Three different atoms in a one-dimensional trap

Atoms A, B and C of masses 1, 2 and 1 move on a continuous line, each in a harmonic trap with ħ = ω = 1. Pairs repel by gδ(x − x′), with g(AB) = 5, g(AC) = 0.5 and g(BC) = 1. E is the third level of odd parity of the internal motion, without the centre of mass's ½.

Bounds are rounded outwards (lower ones down, upper ones up). Gaps come from the printed numbers.

In mass-scaled coordinates this is a plane oscillator, where a pair of reduced mass μ makes a δ line of strength γ = g√μ: 5√(2/3) = 4.0825 for AB, 0.5√(1/2) = 0.35355 for AC and 1√(2/3) = 0.81650 for BC. Each ordering fills a wedge of angle φ, with cos²φ = (2/3) × (1/2)/1² = 1/3 (54.736°) for BAC, cos²φ = (2/3) × (2/3)/2² = 1/9 (70.529°) for ABC and cos²φ = (1/2) × (2/3)/1² = 1/3 (54.736°) for ACB. Free levels are 2, 2, 4, 4, 4, 4, 6, 6, …, and hard cores on all three pairs give 1 + 180°/54.736° in ACB, so 4 ≤ E ≤ 4.289.

Weinstein weakens each line by letting it act on only n Hermite modes. With G their free resolvent, each negative eigenvalue of 1/γ + G(ε) is a level lifted above ε. One mode for each line lifts this level by less than 0.01.

Rayleigh–Ritz with polynomials in each wedge's polar coordinates gives upper bounds. Gaps are relative to the shift from 4, about 0.0603.
n | trial functions | lower | upper | gap | time
1 | hard cores | 4.00 | 4.29 | 481% | 0.11 s
2 | 18 | 4.06 | 4.20 | 232% | 0.12 s
4 | 60 | 4.060313 | 4.060359 | 0.076% | 0.14 s
8 | 126 | 4.06031958 | 4.06032016 | 0.00096% | 0.19 s
So 4.06031958 ≤ E ≤ 4.06032016. Eight modes give 4.006 without AB (whose trial ⟨V⟩ is 0.010), 4.055 without AC (whose trial ⟨V⟩ is 0.003) and 4.008 without BC (whose trial ⟨V⟩ is 0.039).

The same methods enclose the other low levels of this symmetry.
level | free | bounds (lower at n = 8) | all cores hard
lowest | 2 | [2.438676, 2.438682] | 1 + 180°/70.529° ≈ 3.552 in ABC
second | 2 | [2.931741, 2.931765] | 1 + 180°/54.736° ≈ 4.289 in BAC
fourth | 4 | [4.386196, 4.386212] | 3 + 180°/70.529° ≈ 5.552 in ABC
fifth | 4 | [4.864852, 4.864935] | 1 + 360°/70.529° ≈ 6.104 in ABC
sixth | 4 | [4.982908, 4.982910] | 3 + 180°/54.736° ≈ 6.289 in BAC

Scaling all couplings:
g(AB), g(AC), g(BC) | lower at n = 16 | upper
0.5, 0.05, 0.1 | 4.0067185 | 4.0067186
2.5, 0.25, 0.5 | 4.0321223 | 4.0321224
10, 1, 2 | 4.1051555 | 4.1051559
50, 5, 10 | 4.2243899 | 4.2243909